Glauber dynamics of the hard-core gas on the square bilayer

Every site of the square bilayer (each site has 4 in-plane bonds and 1 interlayer bond) has a particle (●) or none (○). A configuration's weight has a factor 0 per bond with both ends occupied and 1/2 per particle. At rate 1 each site is redrawn given the rest. Bound the generator's least nonzero decay rate Δ, for all large periodic systems whose sides are multiples of 6 cells.

All bounds and ranges are rounded outwards (lower limits down, upper ones up).

Dobrushin's bound. A one-site difference between two coupled copies heals at rate 1. It spreads to a neighbour no faster than its influence, the total variation by which it changes that neighbour's law. So Δ ≥ 1 − Σ influence. Throughout, outside neighbours are treated as independent, even if shared or adjacent, which only adds cases. A site's law, as one neighbour (the partner) changes, with one row for each value of its odds:
other neighbours | odds ●:○ without the partner | P(●) if the partner is ●, ○ | influence
in-plane bond:
in-plane ●●●, interlayer ● | 0:1 | 0, 0 | 0
in-plane ○○○, interlayer ○ | 1:2 | 0, 1/3 | 1/3
interlayer bond:
in-plane ●●●● | 0:1 | 0, 0 | 0
in-plane ○○○○ | 1:2 | 0, 1/3 | 1/3
Here 1 − (4·1/3 + 1·1/3) is −2/3, so it fails.

Pairs. Minus the generator is a sum H of projectors hₓ = 1 − (conditional average over site x), which commute unless adjacent, so H² ≥ H + Σ{h,h′} over bonds. Also {h,h′} ≥ −c(h + h′), with c the two sites' maximal correlation given the rest. The largest distinct values:
bond | their odds without each other | joint weights | c²
in-plane | 1:2, 1:2 | [[0,1], [1,2]] | 1²/(1·3·1·3) = 1/9
interlayer | 1:2, 1:2 | [[0,1], [1,2]] | 1²/(1·3·1·3) = 1/9
So the largest c on each bond equals the largest influence, and this gains nothing on Dobrushin.

Clusters. A semidefinite program shares the products in H² among the bonds and the connected sets of k sites, so that each set's Σb{h,h′} + Σah is ≥ 0 for every boundary. Then Δ ≥ 1 − Σa, summed over the sets that contain a site.
k | shapes | boundary cases | Δ ≥ (each a constant) | Δ ≥ (each a depends on the neighbours) | unknowns in the latter | seconds
2 | 2 | 4 | fails (≈ −0.67) | fails (≈ −0.67) | 2 | 0.01
3 | 2 | 16 | fails (≈ −0.38) | fails (≈ −0.38) | 12 | 0.02
4 | 7 | 66 | fails (≈ −0.17) | fails (≈ −0.17) | 42 | 0.09
5 | 13 | 305 | fails (≈ −0.031) | fails (≈ −0.031) | 146 | 0.7

Upper bound. Δ ≤ ⟨H²⟩/⟨H⟩ for any test function. Take Σεₓuₓ, with u = 1, 0 on ●, ○ and ε alternating in sign. With dₓ = hₓuₓ, the ratio is 1 + 2Σ_bonds Re(ε*ε′)⟨dd′⟩/Σ_sites |ε|²⟨d²⟩. Each average lies between its extremes over all boundary conditions of a surrounding patch:
patch | ⟨d²⟩ | ⟨dd′⟩ in-plane | ⟨dd′⟩ interlayer | Δ ≤
10 sites (0.02 s) | 0.041 to 0.223 | 0.0048 to 0.0556 | 0.0052 to 0.0556 | 0.891
14 sites (0.06 s) | 0.041 to 0.209 | 0.0048 to 0.0556 | 0.0052 to 0.0556 | 0.884
20 sites (0.9 s) | 0.041 to 0.155 | 0.0048 to 0.0434 | 0.0052 to 0.0423 | 0.843
Per cell, the last is 1 + (−8·0.0048 − 2·0.0052)/(2·0.155). So Δ ≤ 0.843, and none of these lower bounds is positive.